Ising model on the lattice of coupled ladders, with J₁, J₁′, J₂, J₃ and h

The infinite lattice of coupled ladders has sites (0,0), (3,0), repeated with periods (0,3) and (7,0), with metric R² = x² + y². Each site has a spin σ = ±1, and H = Σ J σᵢσⱼ − Σ h σᵢ, counting each pair once, with couplings labelled by symmetry class.

class | R² | example | pairs per site
1 | 9 | (0,0) to (0,3) | 1
1′ | 9 | (0,0) to (3,0) | 1/2
2 | 16 | (−4,0) to (0,0) | 1/2
3 | 18 | (0,0) to (3,3) | 1

Bound the ground-state energy per site, E₀, for (J₁, J₁′, J₂, J₃, h) = (4, 4, −2, 3, 17), (5, 4, 1, 1, 14), (5, 4, −2, 3, 1) and (8, −6, −2, −2, 13).

With spatial averages M = ⟨σ⟩ and C = ⟨σᵢσⱼ⟩, the energy per site is E = J₁C₁ + (1/2)J₁′C₁′ + (1/2)J₂C₂ + J₃C₃ − hM. An inequality that holds in every state of a small cluster can be averaged over all the cluster's symmetry images. That makes it a linear constraint on these moments in any configuration, periodic or not. Below, a, b, c, … are the values on a cluster's sites, in order, and brackets give the classes of their pairs. Each step adds a constraint that the last optimum violates, and minimizes E again. The steps were picked from a wider search, with the final certificate known.

For (4, 4, −2, 3, 17), E = −17M + 4C₁ + 2C₁′ − C₂ + 3C₃. Term by term, E ≥ −27 at the moments (M, C₁, C₁′, C₂, C₃) = (1, −1, −1, 1, −1).
On the pair a (0,0), b (0,3) [in class 1], L₁ = ⟨(1−a)(1−b)⟩ = 1 − 2M + C₁ ≥ 0. It was −2 at the last optimum; now linear programming gives E ≥ −19 at (1, 1, −1, 1, −1).
On (0,0), (3,3) [in class 3], L₂ = ⟨(1−a)(1−b)⟩ = 1 − 2M + C₃ ≥ 0. It was −2; now E ≥ −13 at (1, 1, −1, 1, 1).
On (0,0), (3,0) [in class 1′], L₃ = ⟨(1−a)(1−b)⟩ = 1 − 2M + C₁′ ≥ 0. It was −2; now E ≥ −10 at (0, −1, −1, 1, −1).
On the right triangle a (0,0), b (3,0), c (0,3) [ac in class 1; ab in 1′; bc in 3], ⟨(a+b+c)²⟩ = 3 + 2C₁ + 2C₁′ + 2C₃ ≥ 1, as the sum is odd, so L₄ = 1 + C₁ + C₁′ + C₃ ≥ 0. It was −2; now E ≥ −29/3 at (1/3, −1/3, −1/3, 1, −1/3).
On the square a (0,0), b (3,0), c (0,3), d (3,3) [ac, bd in 1; ab, cd in 1′; ad, bc in 3], ⟨(a+b+c+d−1)²⟩ = 5 − 8M + 4C₁ + 4C₁′ + 4C₃ ≥ 1, so L₅ = 1 − 2M + C₁ + C₁′ + C₃ ≥ 0. It was −2/3; now E ≥ −19/2 at (1/2, 0, 0, 1, 0).
The certificate is E + 19/2 = (15/4)L₁ + (11/4)L₂ + (7/4)L₃ + (1/4)L₅ + (1 − C₂), in which no term is negative. From above, a search of periodic cells suggests σ = −1 only where 2x + y ≡ 0 mod 4 (8-site cell). Per cell 4 of 8, 2 of 4, 0 of 4 and 4 of 8 pairs are antiparallel, which matches the optimum, so E₀ = −19/2.
Relative to the ordering energy (a uniformly random configuration’s energy minus this one’s), 19/2, the gap went 184%, 100%, 37%, 5.3%, 1.8%, 0, and dropping one constraint reopens it to 79% (L₁), 58% (L₂), 37% (L₃) or 1.8% (L₅). For general couplings the multipliers are (2J₁ − J₁′ − 2J₃ + h)/4 on L₁, (2J₃ + h − 2J₁ − J₁′)/4 on L₂, (J₁′ + h − 2J₁ − 2J₃)/4 on L₃, (2J₁ + J₁′ + 2J₃ − h)/4 on L₅ and −J₂/2 on (1 − C₂). Varying h alone, the proof holds for 10 ≤ h ≤ 18. Below 10 the structure is beaten by σ = −1 only where y ≡ 0 mod 2 (4-site cell), with moments (0, −1, 1, 1, −1). Above 18 it is beaten by σ = +1 everywhere, with moments (1, 1, 1, 1, 1).

For (5, 4, 1, 1, 14), E = −14M + 5C₁ + 2C₁′ + (1/2)C₂ + C₃. With L₁ to L₅, E ≥ −15/2 at (1/2, 0, 0, −1, 0).
On (−4,0), (0,0) [in class 2], L₆ = ⟨(1−a)(1−b)⟩ = 1 − 2M + C₂ ≥ 0. It was −1; now E ≥ −7 at (1/2, 0, 0, 0, 0).
The certificate is E + 7 = (17/4)L₁ + (1/4)L₂ + (5/4)L₃ + (3/4)L₅ + (1/2)L₆. Take σ = −1 only where 2x + 7y ≡ 0 mod 14 (4-site cell). Per cell 2 of 4, 1 of 2, 1 of 2 and 2 of 4 pairs are antiparallel, which matches the optimum, so E₀ = −7.
Relative to the ordering energy, 7, the gap went 7.1%, 0, and dropping one constraint reopens it to 121% (L₁), 7.1% (L₂), 36% (L₃), 7.1% (L₅) or 7.1% (L₆). For general couplings the multipliers are (2J₁ − J₁′ − J₂ − 2J₃ + h)/4 on L₁, (2J₃ + h − 2J₁ − J₁′ − J₂)/4 on L₂, (J₁′ + h − 2J₁ − J₂ − 2J₃)/4 on L₃, (2J₁ + J₁′ + J₂ + 2J₃ − h)/4 on L₅ and J₂/2 on L₆. Varying h alone, the proof holds for 13 ≤ h ≤ 17. Below 13 the structure is beaten by σ = −1 only where 2x + 7y ≡ 0, 13 mod 14 (4-site cell), with moments (0, −1, −1, −1, 1). Above 17 it is beaten by σ = +1 everywhere, with moments (1, 1, 1, 1, 1).

For (5, 4, −2, 3, 1), E = −M + 5C₁ + 2C₁′ − C₂ + 3C₃. With L₁ to L₆, E ≥ −7 at (0, −1, 1, 1, −1).
The certificate is E + 7 = (3/2)L₄ + (1/2)L₅ + 3(1 + C₁) + (1 − C₂) + (1 + C₃). Take σ = −1 only where y ≡ 0 mod 2 (4-site cell). Per cell 4 of 4, 0 of 2, 0 of 2 and 4 of 4 pairs are antiparallel, which matches the optimum, so E₀ = −7.
Relative to the ordering energy, 7, dropping one constraint reopens the gap to 43% (L₄). Dropping just L₅ costs nothing. The simpler choice of σ = −1 only where x ≡ 3 mod 7 (2-site cell) has moments (0, 1, −1, −1, −1), so the certificate's nonzero terms are 1 + C₁ = 2 and 1 − C₂ = 2, and it lies 3·2 + 2 = 8 above the lower bound.

For (8, −6, −2, −2, 13), E = −13M + 8C₁ − 3C₁′ − C₂ − 2C₃. With L₁ to L₆, E ≥ −14 at (0, −1, 1, 1, 1).
On the sites of L₄, (a−b+c)² ≥ 1 gives L₇ = 1 + C₁ − C₁′ − C₃ ≥ 0. It was −2; now E ≥ −11 at (1, 1, 1, 1, 1).
The certificate is E + 11 = (13/2)L₁ + (3/2)L₇ + (3/2)(1 − C₁′) + (1 − C₂) + (1/2)(1 − C₃). Take σ = +1 everywhere. Per cell 0 of 2, 0 of 1, 0 of 1 and 0 of 2 pairs are antiparallel, which matches the optimum, so E₀ = −11.
Relative to the ordering energy, 11, the gap went 27%, 0, and dropping one constraint reopens it to 27% (L₁) or 27% (L₇). As C₁ = 1 + L₇ − (1 − C₁′) − (1 − C₃), and C₁ ≤ 1 always, any configuration within ε of E₀ has 1 − 2ε ≤ C₁ ≤ 1.

The searches whose results were kept took 0.4 s.